A lower bound worked in full for HOSi⁺, (4e, 4o)

The model geometry is linear, with these bond lengths in Å: Si–O 1.56; O–H 0.97. H is the Coulomb Hamiltonian of 4 electrons in the 4 natural orbitals of a ¹A₁ CASSCF/cc-pVTZ solution, with 9 inner orbitals (7 a₁, 1 b₁, 1 b₂) kept full.

Orbitals (C2v labels; outer means beyond the valence shells):
1 (b₁), 2 (b₂): O 2pπ
3 (b₁), 4 (b₂): partly outer O pπ

With E_pq = Σ_σ a†_pσ a_qσ, and leaving out the constant energy of the nuclei and inner orbitals, H = Σ h_pq E_pq + ½ Σ (pq|rs)(E_pq E_rs − δ_qr E_ps). The integrals below, rounded to whole millihartrees (mEh), define this finite model, whose lower bounds say nothing about the continuum. Those not related to them by permutation symmetry are zero.
h₁₁ = −2698, h₂₂ = −2698, h₃₃ = −1672, h₄₄ = −1672, h₁₃ = 545, h₂₄ = 545
(11|11) = 679, (22|22) = 679, (33|33) = 550, (44|44) = 550, (11|22) = 616, (11|33) = 585, (11|44) = 540, (22|33) = 540, (22|44) = 585, (33|44) = 504
(12|12) = 31, (13|13) = 163, (14|14) = 16, (23|23) = 16, (24|24) = 163, (34|34) = 23
(11|13) = −199, (11|24) = −176, (12|14) = −11, (12|23) = −11, (12|34) = 22, (13|22) = −176, (13|24) = 131, (13|33) = −158, (13|44) = −143, (14|23) = 16, (14|34) = −7, (22|24) = −199, (23|34) = −7, (24|33) = −143, (24|44) = −158

Enclose its lowest singlet energy E by a trial state and a certificate short enough to check.

Energy bounds are rounded outwards (lower ones down, upper ones up), and floors on eigenvalues and the certificate's constant are rounded down. Gaps come from the printed energies.

The determinant Φ with occupations |2200⟩ has E₀ = 2h₁₁ + 2h₂₂ + (11|11) + (22|22) + 4(11|22) − 2(12|12) = −7032. These orthogonal functions have its spin:
E₃₁E₄₂Φ, with squared norm 4 and coupling to Φ 4(13|24) − 2(14|23) = 492
E₃₁²Φ/2, with coupling to Φ (13|13) = 163, lies −2h₁₁ + 2h₃₃ − (11|11) + (33|33) − 4(11|22) + 4(22|33) + 2(12|12) − 2(23|23) = 1649 above it
E₄₂²Φ/2, with coupling to Φ (24|24) = 163
On Φ and these, H − E₀ has the lower triangle [0; 492, 7780; 163, 480, 1649; 163, 480, 0, 1649]. The coefficients 1, −0.05, −0.08, −0.08 give E ≤ −7032 − 53.1228/1.0228 ≤ −7083.93. Full CI, which is numerically exact, gives E ≤ −7085.967, so the correlation energy E₀ − E is 53.967 mEh.

On 4 electrons, H is a sum over pairs of K = (h + h′)/3 + v, where h and h′ act on the pair's two electrons and v is their repulsion. A singlet has on average 3 singlet and 3 triplet pairs. Each costs at least K's lowest eigenvalue for its spin (the D condition). The normalized pair 11 has 2×(−2698)/3 + 679 = −1119.7, and 12 has (−2698 − 2698)/3 + 616 ± 31. Here are K's blocks, as rounded lower triangles, each with a floor on its eigenvalues that was proved by exact elimination.
Singlet 11, 13, 22, 24, 33, 44: [−1119.7; −24.5, −708.7; 31.0, −15.6, −1119.7; −15.6, 38.0, −24.5, −708.7; 163.0, 33.5, 16.0, −9.9, −564.7; 16.0, −9.9, 163.0, 33.5, 23.0, −564.7] ≥ −1187.6
Singlet 12, 14, 23, 34: [−1151.7; −5.3, −900.7; −5.3, 153.0, −900.7; 147.0, 31.7, 31.7, −587.7] ≥ −1188.5
Triplet 12, 14, 23, 34: [−1213.7; 16.7, −932.7; −16.7, −109.0, −932.7; 115.0, 45.7, −45.7, −633.7] ≥ −1236.0
Triplet 13, 24: [−1034.7; 6.0, −1034.7] ≥ −1040.7
So E ≥ −3×1188.5 − 3×1236.0 = −7273.5, a gap of 347% of the correlation energy.

Holes give the Q condition. The full shell has the Fock elements F₁₁ = −2698 + 679 + 2×616 − 31 + 2×585 − 163 + 2×540 − 16 = 1253, F₂₂ = −2698 + 679 + 2×616 − 31 + 2×540 − 16 + 2×585 − 163 = 1253, F₃₃ = −1672 + 550 + 2×585 − 163 + 2×540 − 16 + 2×504 − 23 = 1934, F₄₄ = −1672 + 550 + 2×540 − 16 + 2×585 − 163 + 2×504 − 23 = 1934, F₁₃ = −432 and F₂₄ = −432, and the energy tr(h + F) = −2366. Its 4 holes have −F for h and the same repulsion, and form 3 singlet and 3 triplet pairs.
Singlet 11, 13, 22, 24, 33, 44: [−156.3; −77.8, −314.3; 31.0, −15.6, −156.3; −15.6, 38.0, −77.8, −314.3; 163.0, −19.8, 16.0, −9.9, −739.3; 16.0, −9.9, 163.0, −19.8, 23.0, −739.3] ≥ −797.8
Singlet 12, 14, 23, 34: [−188.3; −43.0, −506.3; −43.0, 153.0, −506.3; 147.0, −6.0, −6.0, −762.3] ≥ −797.9
Triplet 12, 14, 23, 34: [−250.3; −21.0, −538.3; 21.0, −109.0, −538.3; 115.0, 8.0, −8.0, −808.3] ≥ −831.9
Triplet 13, 24: [−640.3; 6.0, −640.3] ≥ −646.4
So E ≥ −2366 − 3×797.9 − 3×831.9 = −7255.4, a gap of 314%.

Subtracting squares first does better. Let γ_pq = ⟨E_pq⟩ and Γ_pq,rs = Σ_στ ⟨a†_pσ a†_qτ a_sτ a_rσ⟩ = Γ_qp,sr = Γ_rs,pq in a real state, so that ⟨H⟩ = Σ h_pq γ_pq + ½ Σ (pr|qs) Γ_pq,rs. ‖B‖² is ⟨B†B⟩ summed over any spin components, and P†_pq = a†_p↑a†_q↓ + a†_q↑a†_p↓ (one term if p = q).
s₁ = ‖E₁₃ + 0.96E₂₄ + 0.2E₃₁ + 0.2E₄₂‖² = 0.04γ₁₁ + 0.04γ₂₂ + γ₃₃ + 0.9216γ₄₄ + 1.04Γ₁₃,₃₁ + 0.9616Γ₂₄,₄₂ + 0.4Γ₁₁,₃₃ + 0.784Γ₁₂,₃₄ + 2Γ₁₄,₃₂ + 0.384Γ₂₂,₄₄
s₂ = ‖P†₂₂ + 0.17P†₁₁ + 0.11P†₄₄ + 0.04P†₃₃‖² = 1.0426 − 0.0289γ₁₁ − γ₂₂ − 0.0016γ₃₃ − 0.0121γ₄₄ + 0.01445Γ₁₁,₁₁ + 0.5Γ₂₂,₂₂ + 0.0008Γ₃₃,₃₃ + 0.00605Γ₄₄,₄₄ + 0.17Γ₁₁,₂₂ + 0.0068Γ₁₁,₃₃ + 0.0187Γ₁₁,₄₄ + 0.04Γ₂₂,₃₃ + 0.11Γ₂₂,₄₄ + 0.0044Γ₃₃,₄₄
s₃ = ‖P†₂₃ − 0.77P†₁₂ − 0.72P†₁₄ − 0.06P†₃₄‖² = 4.2298 − 1.1113γ₁₁ − 1.5929γ₂₂ − 1.0036γ₃₃ − 0.522γ₄₄ + 1.4536γ₁₃ − 0.9888γ₂₄ + 0.5929Γ₁₂,₁₂ + 0.5929Γ₁₂,₂₁ + 0.5184Γ₁₄,₁₄ + 0.5184Γ₁₄,₄₁ + Γ₂₃,₂₃ + Γ₂₃,₃₂ + 0.0036Γ₃₄,₃₄ + 0.0036Γ₃₄,₄₃ + 1.1088Γ₁₂,₁₄ − 1.54Γ₁₂,₂₃ − 1.54Γ₁₂,₃₂ + 0.0924Γ₁₂,₃₄ + 1.1088Γ₁₂,₄₁ + 0.0924Γ₁₂,₄₃ − 1.44Γ₁₄,₂₃ − 1.44Γ₁₄,₃₂ + 0.0864Γ₁₄,₃₄ + 0.0864Γ₁₄,₄₃ − 0.12Γ₂₃,₃₄ − 0.12Γ₂₃,₄₃
s₄ = ‖E₁₄ − 0.87E₃₄ + 0.61E₂₃ − 0.59E₁₂‖² = 0.3481γ₂₂ + 0.3721γ₃₃ + 1.7569γ₄₄ − 1.18γ₂₄ + 0.3481Γ₁₂,₂₁ + Γ₁₄,₄₁ + 0.3721Γ₂₃,₃₂ + 0.7569Γ₃₄,₄₃ − 1.18Γ₁₂,₄₁ − 0.7198Γ₁₃,₂₂ + 1.22Γ₁₃,₄₂ + 1.0266Γ₁₄,₂₃ − 1.74Γ₁₄,₄₃ − 1.0614Γ₂₄,₃₃
s₅ = ‖P†₁₁ − 0.28P†₁₃ + 0.07P†₃₃‖² = 1.1617 − 1.0784γ₁₁ − 0.0833γ₃₃ + 0.5992γ₁₃ + 0.5Γ₁₁,₁₁ + 0.0784Γ₁₃,₁₃ + 0.0784Γ₁₃,₃₁ + 0.00245Γ₃₃,₃₃ − 0.56Γ₁₁,₁₃ + 0.07Γ₁₁,₃₃ − 0.0392Γ₁₃,₃₃
s₆ = ‖P†₁₂ + 0.65P†₂₃ − 0.18P†₁₄ + 0.12P†₃₄‖² = 2.9386 − 1.0324γ₁₁ − 1.4225γ₂₂ − 0.4369γ₃₃ − 0.0468γ₄₄ − 1.2568γ₁₃ + 0.204γ₂₄ + Γ₁₂,₁₂ + Γ₁₂,₂₁ + 0.0324Γ₁₄,₁₄ + 0.0324Γ₁₄,₄₁ + 0.4225Γ₂₃,₂₃ + 0.4225Γ₂₃,₃₂ + 0.0144Γ₃₄,₃₄ + 0.0144Γ₃₄,₄₃ − 0.36Γ₁₂,₁₄ + 1.3Γ₁₂,₂₃ + 1.3Γ₁₂,₃₂ + 0.24Γ₁₂,₃₄ − 0.36Γ₁₂,₄₁ + 0.24Γ₁₂,₄₃ − 0.234Γ₁₄,₂₃ − 0.234Γ₁₄,₃₂ − 0.0432Γ₁₄,₃₄ − 0.0432Γ₁₄,₄₃ + 0.156Γ₂₃,₃₄ + 0.156Γ₂₃,₄₃
s₇ = ‖E₁₄ − 0.6E₂₁‖² = 0.36γ₁₁ + γ₄₄ + 0.36Γ₁₂,₂₁ + Γ₁₄,₄₁ − 1.2Γ₁₁,₂₄
s₈ = ‖E₂₄ − 0.96E₁₃ + 0.01E₃₁‖² = 0.0001γ₁₁ + 0.9216γ₃₃ + γ₄₄ + 0.9217Γ₁₃,₃₁ + Γ₂₄,₄₂ − 0.0192Γ₁₁,₃₃ + 0.02Γ₁₂,₃₄ − 1.92Γ₁₄,₃₂
s₉ = ‖E₂₃ + 0.44E₃₄ + 0.34E₁₂ − 0.02E₁₄‖² = 0.1156γ₂₂ + γ₃₃ + 0.194γ₄₄ − 0.0136γ₂₄ + 0.1156Γ₁₂,₂₁ + 0.0004Γ₁₄,₄₁ + Γ₂₃,₃₂ + 0.1936Γ₃₄,₄₃ − 0.0136Γ₁₂,₄₁ + 0.68Γ₁₃,₂₂ − 0.04Γ₁₃,₄₂ + 0.2992Γ₁₄,₂₃ − 0.0176Γ₁₄,₄₃ + 0.88Γ₂₄,₃₃
s₁₀ = ‖P†₁₁ − 0.18P†₂₂ + 0.1P†₃₃ + 0.01P†₄₄‖² = 1.0425 − γ₁₁ − 0.0324γ₂₂ − 0.01γ₃₃ − 0.0001γ₄₄ + 0.5Γ₁₁,₁₁ + 0.0162Γ₂₂,₂₂ + 0.005Γ₃₃,₃₃ + 0.00005Γ₄₄,₄₄ − 0.18Γ₁₁,₂₂ + 0.1Γ₁₁,₃₃ + 0.01Γ₁₁,₄₄ − 0.018Γ₂₂,₃₃ − 0.0018Γ₂₂,₄₄ + 0.001Γ₃₃,₄₄

In ⟨H⟩ − 286.8s₁ − 271s₂ − 62s₃ − 63s₄ − 124.3s₅ − 55s₆ − 23.7s₇ − 91.5s₈ − 36s₉ − 91s₁₀, these coefficients change:
constant: −1.0426×271 − 4.2298×62 − 1.1617×124.3 − 2.9386×55 − 1.0425×91 ≥ −945.69
γ₁₁: −2698 − 0.04×286.8 + 0.0289×271 + 1.1113×62 + 1.0784×124.3 + 1.0324×55 − 0.36×23.7 − 0.0001×91.5 + 91 ≈ −2359.45
γ₂₂: −2698 − 0.04×286.8 + 271 + 1.5929×62 − 0.3481×63 + 1.4225×55 − 0.1156×36 + 0.0324×91 ≈ −2284.62
γ₃₃: −1672 − 286.8 + 0.0016×271 + 1.0036×62 − 0.3721×63 + 0.0833×124.3 + 0.4369×55 − 0.9216×91.5 − 36 + 0.01×91 ≈ −2004.62
γ₄₄: −1672 − 0.9216×286.8 + 0.0121×271 + 0.522×62 − 1.7569×63 + 0.0468×55 − 23.7 − 91.5 − 0.194×36 + 0.0001×91 ≈ −2130.96
γ₁₃: 1090 − 1.4536×62 − 0.5992×124.3 + 1.2568×55 ≈ 994.52
γ₂₄: 1090 + 0.9888×62 + 1.18×63 − 0.204×55 + 0.0136×36 ≈ 1214.92
Γ₁₁,₁₁: 339.5 − 0.01445×271 − 0.5×124.3 − 0.5×91 ≈ 227.93
Γ₁₂,₁₂: 616 − 0.5929×62 − 55 ≈ 524.24
Γ₁₂,₂₁: 31 − 0.5929×62 − 0.3481×63 − 55 − 0.36×23.7 − 0.1156×36 ≈ −95.38
Γ₁₃,₁₃: 585 − 0.0784×124.3 ≈ 575.25
Γ₁₃,₃₁: 163 − 1.04×286.8 − 0.0784×124.3 − 0.9217×91.5 ≈ −229.35
Γ₁₄,₁₄: 540 − 0.5184×62 − 0.0324×55 ≈ 506.08
Γ₁₄,₄₁: 16 − 0.5184×62 − 63 − 0.0324×55 − 23.7 − 0.0004×36 ≈ −104.64
Γ₂₂,₂₂: 339.5 − 0.5×271 − 0.0162×91 ≈ 202.53
Γ₂₃,₂₃: 540 − 62 − 0.4225×55 ≈ 454.76
Γ₂₃,₃₂: 16 − 62 − 0.3721×63 − 0.4225×55 − 36 ≈ −128.68
Γ₂₄,₄₂: 163 − 0.9616×286.8 − 91.5 ≈ −204.29
Γ₃₃,₃₃: 275 − 0.0008×271 − 0.00245×124.3 − 0.005×91 ≈ 274.02
Γ₃₄,₃₄: 504 − 0.0036×62 − 0.0144×55 ≈ 502.98
Γ₃₄,₄₃: 23 − 0.0036×62 − 0.7569×63 − 0.0144×55 − 0.1936×36 ≈ −32.67
Γ₄₄,₄₄: 275 − 0.00605×271 − 0.00005×91 ≈ 273.36
Γ₁₁,₁₃: −398 + 0.56×124.3 ≈ −328.39
Γ₁₁,₂₂: 31 − 0.17×271 + 0.18×91 = 1.31
Γ₁₁,₂₄: −22 + 1.2×23.7 = 6.44
Γ₁₁,₃₃: 163 − 0.4×286.8 − 0.0068×271 − 0.07×124.3 + 0.0192×91.5 − 0.1×91 ≈ 30.39
Γ₁₁,₄₄: 16 − 0.0187×271 − 0.01×91 ≈ 10.02
Γ₁₂,₁₄: −352 − 1.1088×62 + 0.36×55 ≈ −400.95
Γ₁₂,₂₃: −22 + 1.54×62 − 1.3×55 = 1.98
Γ₁₂,₃₂: −352 + 1.54×62 − 1.3×55 = −328.02
Γ₁₂,₃₄: 262 − 0.784×286.8 − 0.0924×62 − 0.24×55 − 0.02×91.5 = 16.39
Γ₁₂,₄₁: −22 − 1.1088×62 + 1.18×63 + 0.36×55 + 0.0136×36 ≈ 3.88
Γ₁₂,₄₃: 32 − 0.0924×62 − 0.24×55 ≈ 13.07
Γ₁₃,₂₂: −22 + 0.7198×63 − 0.68×36 ≈ −1.13
Γ₁₃,₃₃: −316 + 0.0392×124.3 ≈ −311.13
Γ₁₃,₄₂: 32 − 1.22×63 + 0.04×36 = −43.42
Γ₁₄,₂₃: 44 + 1.44×62 − 1.0266×63 + 0.234×55 − 0.2992×36 ≈ 70.7
Γ₁₄,₃₂: 262 − 2×286.8 + 1.44×62 + 0.234×55 + 1.92×91.5 = −33.77
Γ₁₄,₃₄: −286 − 0.0864×62 + 0.0432×55 ≈ −288.98
Γ₁₄,₄₃: −14 − 0.0864×62 + 1.74×63 + 0.0432×55 + 0.0176×36 ≈ 93.27
Γ₂₂,₃₃: 16 − 0.04×271 + 0.018×91 ≈ 6.8
Γ₂₂,₄₄: 163 − 0.384×286.8 − 0.11×271 + 0.0018×91 ≈ 23.22
Γ₂₃,₃₄: −14 + 0.12×62 − 0.156×55 = −15.14
Γ₂₃,₄₃: −286 + 0.12×62 − 0.156×55 = −287.14
Γ₂₄,₃₃: −14 + 1.0614×63 − 0.88×36 ≈ 21.19
Γ₃₃,₄₄: 23 − 0.0044×271 − 0.001×91 ≈ 21.72
Sharing each, unrounded, among its equal moments gives new integrals, and a new K.
Singlet 11, 13, 22, 24, 33, 44: [−1117.10; 2.20, −1108.79; 1.31, −0.80, −1118.03; 4.55, 0.29, 4.93, −1091.15; 30.39, 14.41, 6.80, 14.98, −788.36; 10.02, −9.90, 23.22, 62.91, 21.72, −873.93] ≥ −1120.41
Singlet 12, 14, 23, 34: [−1119.17; 3.96, −1095.36; 2.73, 18.47, −1103.66; 14.73, 67.90, 51.35, −908.21] ≥ −1120.41
Triplet 12, 14, 23, 34: [−928.40; 0.07, −886.09; −0.75, 52.24, −846.30; 1.66, −25.37, −66.49, −842.87] ≥ −928.45
Triplet 13, 24: [−650.08; 43.71, −682.57] ≥ −712.96
So E ≥ −945.69 − 3×1120.41 − 3×928.45 = −7092.27, a gap of 12%, and with the short trial state −7092.27 ≤ E ≤ −7083.93.

What each square buys, with the weights optimized afresh each time:
square | E ≥ with those up to it | E ≥ with all but it
s₁ | −7178.1 | −7232.6
s₂ | −7176.1 | −7155.4
s₃ | −7159.6 | −7131.3
s₄ | −7150.8 | −7125.5
s₅ | −7135.1 | −7125.1
s₆ | −7099.7 | −7126.1
s₇ | −7097.7 | −7097.5
s₈ | −7097.2 | −7097.2
s₉ | −7096.5 | −7096.9
s₁₀ | −7092.1 | −7096.5

A semidefinite program over all squares of aa, a†a† and a†a (DQG) certifies −7086.798 (a gap of 1.5%, in 0.02 s). Adding T1 and T2′, the sums of two squares of cubic operators whose three-electron terms cancel, gives −7086.160 (a gap of 0.36%, in 0.04 s).